Freezing one spin at a time: a lower bound for a C₁₂H₁₂ dication with one square in the Hubbard model

The neutral parent is C₁₂H₁₂, with the SMILES [CH2]C(=C)C(=C)C=C1C(=C)C=C1[CH2]. Its 12 carbons, numbered in that order, have one π orbital each, and the 12 bonds are 1–2–3, 4–5, 6–7–8–9, 10–11–12, 2–4, 4–6, 7–11 and 8–10. The Hamiltonian is H = −t Σ hᵢⱼ + U Σ nᵢ↑nᵢ↓, where hᵢⱼ = Σσ (c†ᵢσ cⱼσ + h.c.) hops along a bond. Here t = 1 and U = 4, so energies are in units of t.

We bound E₀, the lowest energy of this finite lattice model with 10 π electrons, from below using only 12×12 matrices.

Bounds are rounded outwards (lower ones down, upper ones up), unless marked “about”. Gaps and percentages come from the printed numbers.

The Hückel levels are ±2.386, ±1.972, ±1.091, ±1, ±0.477 and 0 (twice), so 10 free electrons close a shell below a gap of 0.477. Minimizing the one-body part and the interaction separately gives about −13.85. From above, the best determinant found, which breaks spin symmetry with |n↑ − n↓| up to 0.88, gives −6.984 and a Lanczos vector of spin 0 over 627,264 determinants gives E₀ ≤ −8.372, a correlation energy of 1.388.

Every multiplet has a state with five electrons of each spin. Write H = H↑ + H↓, where H↑ has the up spins' one-body terms and half of the interaction. The down electrons don't move in H↑ (a Falicov–Kimball model), so its minimum is found by freezing them on five atoms, raising those by 2, and filling the lowest five levels. H↓ has the same minimum. There are 792 patterns, in 356 symmetry classes, and all were bounded in interval arithmetic in 0.03 s. These are the lowest eight and the highest two. A bond is cut if just one of its ends holds a frozen electron.

frozen on | equivalent patterns | bonds cut | moving electrons there | energy ≥
{1, 3, 9, 10, 12} | 1 | 6 | 0.51 | −5.0594
{1, 3, 5, 9, 12} | 1 | 5 | 0.48 | −4.9928
{1, 3, 6, 9, 12} | 1 | 6 | 0.51 | −4.9583
{1, 3, 7, 9, 12} | 1 | 7 | 0.54 | −4.9362
{1, 3, 7, 9, 10} | 2 | 8 | 0.57 | −4.9335
{1, 5, 6, 9, 12} | 2 | 6 | 0.48 | −4.9186
{1, 5, 9, 10, 12} | 2 | 6 | 0.51 | −4.9027
{1, 7, 9, 10, 12} | 2 | 8 | 0.57 | −4.8870
{2, 4, 6, 8, 11} | 1 | 10 | 1.03 | −3.5343
{2, 4, 7, 8, 11} | 1 | 9 | 1.06 | −3.5086

With {1, 3, 9, 10, 12} frozen, the filled levels are −2.168, −1.710, −0.561, −0.414 and −0.206, and the next is 0.911. Before rounding, the filled levels add up to the table's first energy, so E₀ ≥ 2×(−5.0594) = −10.1188. That closes 68% of the distance from −13.85 to the upper bound and leaves 126% of the correlation energy.

Nothing yet makes the frozen and the moving electrons share one density, as the two spins do at Sᶻ = 0 in any multiplet. Adding Σ wᵢ(nᵢ↑ − nᵢ↓) to H↑ and subtracting it from H↓ leaves H unchanged, and keeps the halves mirror images. A moving electron now pays wᵢ and a frozen one −wᵢ. The table gives mean densities per spin and atom for the pattern above, each rounded on its own, and tuned values of w, with w₁ = 0.

equivalent atoms | frozen | moving | trial state | w
1, 3 | 1 | 0.09 | 0.35 | 0
2 | 0 | 0.73 | 0.37 | 0.22
4 | 0 | 0.48 | 0.46 | 0.2
5 | 0 | 0.69 | 0.46 | 0.01
6 | 0 | 0.64 | 0.47 | 0.13
7 | 0 | 0.44 | 0.47 | 0.12
8, 11 | 0 | 0.75 | 0.42 | 0.17
9, 12 | 1 | 0.10 | 0.41 | 0.02
10 | 1 | 0.12 | 0.39 | 0.03

lowest patterns now | bonds cut | filled levels' sum ≥ | Σw over the pattern | energy ≥
{1, 2, 6, 8, 9} | 6 | −4.0067 | 0.54 | −4.5467
{1, 2, 8, 9, 11} | 7 | −3.9665 | 0.58 | −4.5465
{1, 2, 5, 6, 10} | 7 | −4.1555 | 0.39 | −4.5455
{1, 6, 8, 9, 11} | 8 | −4.0536 | 0.49 | −4.5436
{1, 3, 4, 6, 10} | 7 | −4.1830 | 0.36 | −4.5430
{1, 3, 4, 5, 7} | 7 | −4.2105 | 0.33 | −4.5405

So E₀ ≥ 2×(−4.5467) = −9.0934, and the gap shrinks by 59%, to 52% of the correlation energy. For other U and electron numbers N the same steps give:

U | N | a lowest pattern at w = 0 | bonds cut | E₀ ≥ | with tuned w | E₀ ≤ (determinant)
−4 | 10 | {2, 5, 6, 8, 11} | 12 | −27.601 | −27.117 | −25.406
0.5 | 10 | {1, 3, 9, 10, 12} | 6 | −13.145 | −12.834 | −12.754
2 | 10 | {1, 3, 9, 10, 12} | 6 | −11.488 | −10.660 | −9.597
8 | 10 | {1, 3, 5, 9, 12} | 5 | −8.820 | −7.714 | −5.037
16 | 10 | {1, 3, 5, 9, 12} | 5 | −8.070 | −7.026 | −4.411
4 | 8 | {1, 3, 5, 9} | 4 | −11.065 | −9.969 | −8.120
4 | 12 | {1, 3, 5, 6, 8, 11} | 11 | −7.409 | −7.409 | −5.406